Lower bounds from smaller clusters, for charges (−1, −1, −2, +2, +2) of masses (10, 10, 10, 1.5, 1)

Five point charges move in continuous three-dimensional space, with H = Σ pᵢ²/2mᵢ + Σᵢ<ⱼ qᵢqⱼ/rᵢⱼ and ħ = 1. Particles 1 to 5 have charges −1, −1, −2, +2, +2 and masses 10, 10, 10, 1.5, 1. E is the bottom of the spectrum, at zero total momentum, with identical particles symmetric in space. Labels such as 14 name groups of particles. Bound E by splitting H.

Bounds are rounded outwards (lower ones down, upper ones up), with each ν in the sums over pairs rounded down. Gaps, and percentages of them, come from the printed numbers.

If H is split into pieces, E is at least the sum of their ground energies. An attraction −g/r with kinetic energy νk²/2, where the momentum k is conjugate to the separation, has the ground energy −g²/(2ν). An isolated pair has ν = 1/mᵢ + 1/mⱼ:
attracting pairs | g | ν | energy alone
14, 24 | 2 | 23/30 | −60/23
15, 25 | 2 | 1.1 | −20/11
34 | 4 | 23/30 | −10.43
35 | 4 | 1.1 | −80/11

Drop the repulsions (12, 13, 23, 45) and divide each particle's kinetic energy equally among its attractions. Rounded down, the pairs get ν₁₄ = ν₂₄ = ν₃₄ = 0.2722; ν₁₅ = ν₂₅ = ν₃₅ = 0.3833, so E ≥ −½[2 × 4/0.2722 + 2 × 4/0.3833 + 16/0.2722 + 16/0.3833] ≥ −75.393. Better, particle 1 gives all to 14; 2 gives all to 24; 3 gives all to 34; 4 gives 0.21 to 14, 0.21 to 24 and 0.58 to 34; 5 gives 0.25 to 15, 0.25 to 25 and 0.5 to 35. Then ν₁₄ = ν₂₄ = 0.24; ν₁₅ = ν₂₅ = 0.25; ν₃₄ = 0.4866; ν₃₅ = 0.5, and E ≥ −½[2 × 4/0.24 + 2 × 4/0.25 + 16/0.4866 + 16/0.5] ≥ −65.108.

At zero total momentum p₁ can be eliminated, and any combination Σcₙpₙ with cⱼ − cᵢ = 1 (and c₁ = 0) is conjugate to the separation of i and j. A semidefinite program picks
k₁₄ = 0.43p₂ + 0.48p₃ + p₄ + 0.37p₅, ν₁₄ = 0.333
k₁₅ = 0.31p₂ + 0.33p₃ + 0.27p₄ + p₅, ν₁₅ = 0.392
k₂₄ = −0.43p₂ + 0.05p₃ + 0.57p₄ − 0.06p₅, ν₂₄ = 0.333
k₂₅ = −0.31p₂ + 0.02p₃ − 0.04p₄ + 0.69p₅, ν₂₅ = 0.392
k₃₄ = −0.29p₃ + 0.71p₄ − 0.12p₅, ν₃₄ = 0.57
k₃₅ = −0.2p₃ − 0.1p₄ + 0.8p₅, ν₃₅ = 0.718
To three decimals, Σνk² is 0.198p₂² + 0.197p₃² + 0.765p₄² + 1.093p₅² + 0.198p₂·p₃ + 0.198p₂·p₄ + 0.198p₂·p₅ + 0.202p₃·p₄ + 0.196p₃·p₅ + 0.202p₄·p₅, and twice the kinetic energy is 0.2p₂² + 0.2p₃² + 0.767p₄² + 1.1p₅² + 0.2p₂·p₃ + 0.2p₂·p₄ + 0.2p₂·p₅ + 0.2p₃·p₄ + 0.2p₃·p₅ + 0.2p₄·p₅. Unrounded, the latter minus the former is positive semidefinite. So E ≥ −½[2 × 4/0.333 + 2 × 4/0.392 + 16/0.57 + 16/0.718] ≥ −47.394.

A triple can also keep part of a repulsion. Each takes a positive part of the kinetic form, which fixes its three ν (rounded here, with their shares of the isolated values; the rest of each is spent in triples that lack that pair). Its energy is at least inf (hφ)/φ for its Hamiltonian h and any φ > 0 (Barta). Here log φ is a polynomial of 255 terms in compactified distances, and Bernstein expansions verify the infimum. With optimized shares:
145 (and likewise 245): potential −0.58/r₁₄ − 0.66/r₁₅ + 0.74/r₄₅, with ν₁₄ = 0.1354 (18%), ν₁₅ = 0.1754 (16%), ν₄₅ = 0.0090 (0.54%). Its pair 15 alone would have −1.242, and the triple is above −1.2518.
345: potential −2.08/r₃₄ − 2.6/r₃₅ + 2.52/r₄₅, with ν₃₄ = 0.3403 (44%), ν₃₅ = 0.5228 (48%), ν₄₅ = 0.4928 (30%). Its pair 35 alone would have −6.465, and the triple is above −6.5374.
124: potential −0.26/r₁₄ − 0.26/r₂₄ + 0.3/r₁₂, with ν₁₄ = 0.06398 (8.3%), ν₂₄ = 0.06398 (8.3%), ν₁₂ = 0.00172 (0.86%). Its pair 14 alone would have −0.5283, and the triple is above −0.5468.
134 (and likewise 234): potential −1.16/r₁₄ − 0.96/r₃₄ + 1.26/r₁₃, with ν₁₄ = 0.2737 (36%), ν₃₄ = 0.1928 (25%), ν₁₃ = 0.0111 (5.6%). Its pair 14 alone would have −2.458, and the triple is above −2.4751.
125: potential −0.6/r₁₅ − 0.6/r₂₅ + 0.7/r₁₂, with ν₁₅ = 0.1875 (17%), ν₂₅ = 0.1875 (17%), ν₁₂ = 0.0005 (0.25%). Its pair 15 alone would have −0.9600, and the triple is above −1.0069.
135 (and likewise 235): potential −0.74/r₁₅ − 0.7/r₃₅ + 0.74/r₁₃, with ν₁₅ = 0.2438 (22%), ν₃₅ = 0.2091 (19%), ν₁₃ = 0.0025 (1.3%). Its pair 35 alone would have −1.172, and the triple is above −1.3372.
So E ≥ −2 × 1.2518 − 6.5374 − 0.5468 − 2 × 2.4751 − 1.0069 − 2 × 1.3372 ≥ −18.220.

From above, 300 correlated Gaussians give E ≤ −13.878, in ball arithmetic. Relative to that energy:
pieces | E ≥ | gap | seconds
pairs, equal shares | −75.393 | 443% | –
pairs, tuned shares | −65.108 | 369% | –
pairs, mixed momenta | −47.394 | 242% | 0.04
triples | −18.220 | 31% | 170
Thus −18.220 ≤ E ≤ −13.878, from the row for triples. Triples close 87% of the gap that pairs leave.

The rest is uncertified. The triples' own trial energies add up to −18.063, so up to about 3.6% of their gap comes from bounding them, and the rest from the splitting. With the repulsions dropped, the best triples would give about −45.1. In the Gaussian state the repulsion is 1.44 (12), 6.96 (13, 23) and 6.64 (45), or 45% of the pairs' gap of 33.516. Each triple's mean in that state exceeds its bound. The last column is the loss, relative to |E|, of the best splitting without that triple and its copies.
triple | mean | excess, over all copies | loss without it
145 (×2) | −0.5637 | 1.3762 | 12%
345 | −5.8463 | 0.6911 | 33%
124 | −0.2172 | 0.3296 | 0.87%
134 (×2) | −2.1261 | 0.6980 | 34%
125 | −0.6478 | 0.3591 | 5.1%
135 (×2) | −0.8937 | 0.8870 | 16%

The relaxations' optimal ⟨1/r⟩, beside the Gaussian state's:
pairs | coupling | pairs' optimum | triples' optimum | Gaussians
12 | +1 | dropped | 1.2 | 1.44
13, 23 | +2 | dropped | 1.5 | 1.74
14, 24 | −2 | 6.01 | 2.8 | 1.88
15, 25 | −2 | 5.10 | 2.4 | 1.90
34 | −4 | 7.02 | 3.7 | 4.66
35 | −4 | 5.57 | 2.9 | 2.25
45 | +4 | dropped | 0.93 | 1.66